Order of two Bloch levels at Γ in a hexagonal lattice with plane group p3m1

A particle in the infinite continuum has H = −∇² + V, with

V = 0.3 C₁
C₁ = sin(3x − 2y) − sin(3x − y) + sin(2x − 3y) − sin(2x + y) − sin(x − 3y) + sin(x + 2y)

The coordinates are the phases bᵢ·r of the cell's reciprocal basis, so ∇² = ∂x² + ∂x∂y + ∂y², with energies in units of ħ²b₁²/2m. Reciprocal vectors G = (h, j) have integer entries, and |G|² = h² + hj + j².

At Bloch vector k = (0, 0), sector A is even under (x, y) → (−x + y, y) and (−x + y, −x). Sector B is odd under (−y, −x) and (x, x − y). Bound their lowest levels, E_A and E_B, and Δ = E_B − E_A.

Bounds and percentage ranges are rounded outwards (lower limits down, upper ones up). Percentages and bounds on Δ come from the printed numbers.

Term by term V ≥ −(0.3×6) = −1.8, and subdividing the cell proves V ≥ v = −1.56.

Sector A has symmetrized waves of kinetic energy 0, 1, 1, …, of which eleven are needed.

function | kinetic energy t | mean square
f₁ = 1 | 0 | 1
f₂ = cos x + cos y + cos(x − y) | 1 | 3/2
f₃ = cos(2x − y) + cos(x − 2y) + cos(x + y) | 3 | 3/2
f₄ = cos(3x − 2y) + cos(3x − y) + cos(2x − 3y) + cos(2x + y) + cos(x − 3y) + cos(x + 2y) | 7 | 3
f₅ = sin(3x − 2y) − sin(3x − y) + sin(2x − 3y) − sin(2x + y) − sin(x − 3y) + sin(x + 2y) | 7 | 3
f₆ = cos(4x − 2y) + cos(2x − 4y) + cos(2x + 2y) | 12 | 3/2
f₇ = cos 4x + cos 4y + cos(4x − 4y) | 16 | 3/2
f₈ = cos(5x − 4y) + cos(5x − y) + cos(4x − 5y) + cos(4x + y) + cos(x − 5y) + cos(x + 4y) | 21 | 3
f₉ = cos 5x + cos 5y + cos(5x − 5y) | 25 | 3/2
f₁₀ = cos(6x − 3y) + cos(3x − 6y) + cos(3x + 3y) | 27 | 3/2
f₁₁ = cos(6x − 4y) + cos(6x − 2y) + cos(4x − 6y) + cos(4x + 2y) + cos(2x − 6y) + cos(2x + 4y) | 28 | 3

C₁f₁ = f₅
Vf₁ = 0.3 f₅
C₁f₅ = 3 f₁ − f₂ + f₃ − f₄ + f₆ − f₇ + f₈ − f₉ + f₁₀ − (1/2) f₁₁
Vf₅ = 0.9 f₁ − 0.3 f₂ + 0.3 f₃ − 0.3 f₄ + 0.3 f₆ − 0.3 f₇ + 0.3 f₈ − 0.3 f₉ + 0.3 f₁₀ − 0.15 f₁₁

So f₁ has energy θ = 0, and squared couplings (after normalization) w₅ = 0.3²×3 = 0.27. Orthogonal to f₁ and f₅, H ≥ t + v ≥ 1 − 1.56 = −0.56. So E = −0.567 is a lower bound if the Schur complement of H − E on f₁ and f₅ is nonnegative. Each other function lowers that by at most the product of its couplings over t + v − E, which leaves [[a, b], [b, c]], with
a = 0.567
c = 22.701 − 0.135/0.007 − 0.135/2.007 − 0.27/6.007 − 0.135/11.007 − 0.135/15.007 − 0.27/20.007 − 0.135/24.007 − 0.135/26.007 − 0.0675/27.007 ≥ 3.255
b = 0.9
As a > 0 and ac ≥ b², E_A ≥ −0.567. From above, f₁ + u f₅ has energy (1.8 u + 21 u²)/(1 + 3 u²), and u = −0.043 gives E_A ≤ −0.038.

Sector B starts at t = 3, 7, 7, …, of which eight are needed.

function | t | mean square
g₁ = sin(2x − y) − sin(x − 2y) − sin(x + y) | 3 | 3/2
g₂ = cos(3x − 2y) − cos(3x − y) − cos(2x − 3y) + cos(2x + y) + cos(x − 3y) − cos(x + 2y) | 7 | 3
g₃ = sin(3x − 2y) + sin(3x − y) − sin(2x − 3y) − sin(2x + y) − sin(x − 3y) − sin(x + 2y) | 7 | 3
g₄ = sin(4x − 2y) − sin(2x − 4y) − sin(2x + 2y) | 12 | 3/2
g₅ = cos(4x − 3y) − cos(4x − y) − cos(3x − 4y) + cos(3x + y) + cos(x − 4y) − cos(x + 3y) | 13 | 3
g₆ = cos(5x − 3y) − cos(5x − 2y) − cos(3x − 5y) + cos(3x + 2y) + cos(2x − 5y) − cos(2x + 3y) | 19 | 3
g₇ = sin(6x − 3y) − sin(3x − 6y) − sin(3x + 3y) | 27 | 3/2
g₈ = sin(6x − 4y) + sin(6x − 2y) − sin(4x − 6y) − sin(4x + 2y) − sin(2x − 6y) − sin(2x + 4y) | 28 | 3

C₁g₁ = (1/2) g₂ − (1/2) g₅ − (1/2) g₆
Vg₁ = 0.15 g₂ − 0.15 g₅ − 0.15 g₆
C₁g₂ = g₁ − g₃ + g₄ − g₇ + (1/2) g₈
Vg₂ = 0.3 g₁ − 0.3 g₃ + 0.3 g₄ − 0.3 g₇ + 0.15 g₈

Here θ = 3, and w₂ = 0.15²×2 = 0.045, w₅ = 0.15²×2 = 0.045 and w₆ = 0.15²×2 = 0.045. Keeping g₁ and g₂, with E = 2.9802 below 7 − 1.56:
a = 0.0198 − 0.045/8.4598 − 0.045/14.4598 ≥ 0.01136
c = 8.0396 − 0.18/2.4598 − 0.09/7.4598 − 0.09/22.4598 − 0.045/23.4598 ≥ 7.94843
b = 0.3
As a > 0 and ac ≥ b², E_B ≥ 2.9802. From above, g₁ + u g₂ has energy (3 + 0.6 u + 14 u²)/(1 + 2 u²), and u = −0.037 gives E_B ≤ 2.9888.

So far 3.0182 ≤ Δ ≤ 3.5558, which already puts A lower. Now let P project on a sector's n functions of least kinetic energy, listed above or not. Ritz's upper bound ignores the rest. Schur's lower bound keeps the couplings to them, but lowers V to −1.56 among them. Aronszajn's lowers W = V + 1.56 ≥ 0 to WP(PWP)⁻¹PW, and also bounds the second level, which Temple's inequality needs.

sector | n | Ritz (upper) | Schur | Aronszajn | Temple | (upper − best lower)/splitting | time
A | 1 | 0.00 | −0.57 | −0.57 | no bound | 19% | 3 ms
A | 3 | 0.000 | −0.050 | −0.048 | −0.339 | 1.6% | 3 ms
A | 8 | −0.038764 | −0.038865 | −0.038864 | −0.040601 | 0.0033% | 3 ms
A | 19 | −0.038832 | −0.038858 | −0.038858 | −0.039510 | 0.00086% | 4 ms
B | 1 | 3.000 | 2.973 | 2.973 | 2.944 | 0.89% | 3 ms
B | 3 | 2.9888 | 2.9802 | 2.9803 | 2.9644 | 0.28% | 3 ms
B | 8 | 2.981410 | 2.981395 | 2.981395 | 2.981320 | 0.00050% | 3 ms

Hence 3.020227 ≤ Δ ≤ 3.020268, and A is lower. Among all the levels at this k (uncertified), E_A is band 1 and E_B is band 11.

First-order perturbation theory gives Δ = 3. Second order gives 0 − 0.27/7 ≈ −0.0385714 for A, which is provably too high, by 0.0086% to 0.0095% of |Δ|. For B it gives 3 − 0.045/4 − 0.045/10 − 0.045/16 ≈ 2.9814375, which is provably too high, by 0.00091% to 0.0015% of |Δ|.

Against E_A ≈ −0.03885623 (from a more precise calculation), at n = 8 the Ritz value, −0.03876430, is 0.00009193 too high and the Schur bound, −0.03886495, is 0.00000872 too low. The omitted part of the state has mean kinetic energy 17 and mean potential −0.1 (uncertified), where the bound assumes −1.56. Giving every omitted function the least of their kinetic energies, 9, makes the Schur bound −0.03899496, which multiplies its error by 16. Using the floor −1.8 instead makes the Schur bound −0.03886660, which multiplies its error by 1.2.